Ising model on the lattice of A15 chains, with J₁, J₂, J₃ and h

The infinite lattice of A15 chains has sites (0,2,−1), (2,−1,0), (2,1,0), (0,2,1), (−1,0,2), (1,0,2), repeated with periods (4,0,0), (0,4,0) and (0,0,4), with metric R² = x² + y² + z². Each site has a spin σ = ±1, and H = Σ J σᵢσⱼ − Σ h σᵢ, counting each pair once, with couplings labelled by symmetry class.

class | R² | example | pairs per site
1 | 4 | (2,−1,0) to (2,1,0) | 1
2 | 6 | (2,1,0) to (0,2,1) | 4
3 | 14 | (−2,1,0) to (1,0,2) | 8

Bound the ground-state energy per site, E₀, for (J₁, J₂, J₃, h) = (−6, −3, 2, 11), (3, 1, 1, 23), (3, −1, 1, 14) and (3, 1, 1, 13).

With spatial averages M = ⟨σ⟩ and C = ⟨σᵢσⱼ⟩, the energy per site is E = J₁C₁ + 4J₂C₂ + 8J₃C₃ − hM. An inequality that holds in every state of a small cluster can be averaged over all the cluster's symmetry images. That makes it a linear constraint on these moments in any configuration, periodic or not. Below, a, b, c, … are the values on a cluster's sites, in order, and brackets give the classes of their pairs. Each step adds a constraint that the last optimum violates, and minimizes E again. The steps were picked from a wider search, with the final certificate known.

For (−6, −3, 2, 11), E = −11M − 6C₁ − 12C₂ + 16C₃. Term by term, E ≥ −45 at the moments (M, C₁, C₂, C₃) = (1, 1, 1, −1).
On the pair a (−2,1,0), b (1,0,2) [in class 3], L₁ = ⟨(1−a)(1−b)⟩ = 1 − 2M + C₃ ≥ 0. It was −2 at the last optimum; now linear programming gives E ≥ −34 at (0, 1, 1, −1).
On the triangle a (2,−1,0), b (2,1,0), c (0,2,1) [ab in class 1; bc in 2; ac in 3], ⟨(a−b+c)²⟩ = 3 − 2C₁ − 2C₂ + 2C₃ ≥ 1, as the sum is odd, so L₂ = 1 − C₁ − C₂ + C₃ ≥ 0. It was −2; now E ≥ −22 at (0, −1, 1, −1).
On (−2,1,0), (0,2,1), (1,0,2) [ab, bc in 2; ac in 3], (a−b+c)² ≥ 1 gives L₃ = 1 − 2C₂ + C₃ ≥ 0. It was −2; now E ≥ −16 at (0, 0, 0, −1).
On (0,2,−1), (−2,−1,0), (1,0,2) [all pairs in class 3], (a+b+c)² ≥ 1 gives L₄ = 1 + 3C₃ ≥ 0. It was −2; now E ≥ −15 at (1/3, 1/3, 1/3, −1/3).
The certificate is E + 15 = (11/2)L₁ + 6L₂ + 3L₃ + (1/2)L₄, in which no term is negative. From above, a search of periodic cells suggests σ = −1 only where y + z ≡ 1, 3 mod 8 (12-site cell). Per cell 4 of 12, 16 of 48 and 64 of 96 pairs are antiparallel, which matches the optimum, so E₀ = −15.
Relative to the ordering energy (a uniformly random configuration’s energy minus this one’s), 15, the gap went 200%, 127%, 47%, 6.7%, 0, and dropping one constraint reopens it to 49% (L₁), 27% (L₂), 27% (L₃) or 6.7% (L₄). For general couplings the multipliers are h/2 on L₁, −J₁ on L₂, (J₁ − 4J₂)/2 on L₃ and (J₁ + 4J₂ + 16J₃ − h)/6 on L₄. Varying h alone, the proof holds for 0 ≤ h ≤ 14. Above 14 the structure is beaten by σ = +1 everywhere, with moments (1, 1, 1, 1).

For (3, 1, 1, 23), E = −23M + 3C₁ + 4C₂ + 8C₃. With L₁ to L₄, E ≥ −22 at (1, −1, −1, 1).
On (2,1,0), (0,2,1) [in class 2], L₅ = ⟨(1−a)(1−b)⟩ = 1 − 2M + C₂ ≥ 0. It was −2; now E ≥ −44/3 at (1/3, −1, −1/3, −1/3).
On (2,−1,0), (2,1,0) [in class 1], L₆ = ⟨(1−a)(1−b)⟩ = 1 − 2M + C₁ ≥ 0. It was −2/3; now E ≥ −38/3 at (1/3, −1/3, −1/3, −1/3).
On the tetrahedron a (2,−1,0), b (2,1,0), c (0,2,1), d (1,0,2) [ab in 1; ad, bc, bd, cd in 2; ac in 3], ⟨(a+b+c+d−1)²⟩ = 5 − 8M + 2C₁ + 8C₂ + 2C₃ ≥ 1, so L₇ = 2 − 4M + C₁ + 4C₂ + C₃ ≥ 0. It was −4/3; now E ≥ −23/2 at (1/2, 0, 0, 0).
On a (0,2,−1), b (2,−1,0), c (2,1,0), d (0,2,1), e (−1,0,2) [ad, bc in 1; ac, cd, de in 2; ab, ae, bd, be, ce in 3], ⟨(a+b+c+d+e−2)²⟩ = 9 − 20M + 4C₁ + 6C₂ + 10C₃ ≥ 1, so L₈ = 4 − 10M + 2C₁ + 3C₂ + 5C₃ ≥ 0. It was −1; now E ≥ −54/5 at (3/5, 1/5, 1/5, 1/5).
On a (0,2,−1), b (2,−1,0), c (2,1,0), d (0,2,1), e (−1,0,2), f (1,0,2) [ad, bc, ef in 1; ac, bf, cd, cf, de, df in 2; ab, ae, af, bd, be, ce in 3], ⟨(a+b+c+d+e+f−3)²⟩ = 15 − 36M + 6C₁ + 12C₂ + 12C₃ ≥ 1, so L₉ = 7 − 18M + 3C₁ + 6C₂ + 6C₃ ≥ 0. It was −4/5; now E ≥ −31/3 at (2/3, 1/3, 1/3, 1/3).
The certificate is E + 31/3 = (9/2)L₁ + (1/2)L₅ + (5/4)L₆ + (7/12)L₉. Take σ = −1 only where 5y + 2z ≡ 1, 3, 5, 7, 9 mod 20 (30-site cell). Per cell 10 of 30, 40 of 120 and 80 of 240 pairs are antiparallel, which matches the optimum, so E₀ = −31/3.
Relative to the ordering energy, 31/3, the gap went 113%, 42%, 23%, 11%, 4.5%, 0, and dropping one constraint reopens it to 15% (L₁), 3.2% (L₅), 16% (L₆) or 4.5% (L₉). As C₂ = 1/3 − L₁ − (1/2)L₆ + (1/6)L₉, any configuration within ε of E₀ has 1/3 − (2/5)ε ≤ C₂ ≤ 1/3 + (2/7)ε.

For (3, −1, 1, 14), E = −14M + 3C₁ − 4C₂ + 8C₃. With L₁ to L₉, E ≥ −65/7 at (3/7, −1/7, 3/7, −1/7).
On a (−1,0,−2), b (1,0,−2), c (−2,−1,0), d (2,−1,0), e (−2,1,0), f (2,1,0), g (−1,0,2), k (1,0,2), add these lines, whose means follow the arrows:
  −2(a + b + c + d + e + f + g + k) → −16M
  2(ce + df) → 4C₁
  −(ac + ae + bd + bf + cg + dk + eg + fk) → −8C₂
  2(ad + af + bc + be + ck + dg + ek + fg) → 16C₃
  2(ag + bk) − 2(cd + ef) → 0, in a further class 4, with R² = 16
Over 2⁸ states the least sum is −12, so L₁₀ = 3 − 4M + C₁ − 2C₂ + 4C₃ ≥ 0. It was −2/7; now E ≥ −9 at (1/2, 0, 1/2, 0).
The certificate is E + 9 = 3L₁ + L₃ + 2L₆ + L₁₀. Take σ = −1 only at (−2,1,0), (2,3,0), (0,2,1), (−1,0,2), (1,4,2), (0,−2,3), with periods (4,4,4), (4,−4,4), (−4,4,4) (24-site cell). Per cell 12 of 24, 24 of 96 and 96 of 192 pairs are antiparallel, which matches the optimum, so E₀ = −9.
Relative to the ordering energy, 9, the gap went 3.2%, 0, and dropping one constraint reopens it to 7.4% (L₁), 7.4% (L₃), 27% (L₆) or 3.2% (L₁₀). The simpler choice of σ = −1 only where y − z ≡ 1 mod 6 (18-site cell) has moments (5/9, 1/9, 1/3, 1/9), so the certificate's nonzero terms are L₃ = 4/9 and L₁₀ = 2/3, and it lies 4/9 + 2/3 = 10/9 above the lower bound.

For (3, 1, 1, 13), E = −13M + 3C₁ + 4C₂ + 8C₃. With L₁ to L₁₀, E ≥ −257/42 at (−1/42, −1, −4/21, −1/3).
On a cluster of 10 sites, optimized weights (not listed), checked on all 2¹⁰ states, give L₁₁ = 16 − 39M + 9C₁ + 12C₂ + 24C₃ ≥ 0. It was −33/14; now E ≥ −16/3 at (23/51, −1/17, 19/51, −5/51).
The certificate is E + 16/3 = (1/3)L₁₁. Take σ = −1 only where z ≡ 1 mod 2 (6-site cell). Per cell 0 of 6, 16 of 24 and 32 of 48 pairs are antiparallel, and the moments are (1/3, 1, −1/3, −1/3), so E₀ = −16/3.
Relative to the ordering energy, 16/3, the gap went 15%, 0, and dropping one constraint reopens it to 15% (L₁₁).

The searches whose results were kept took 1 s.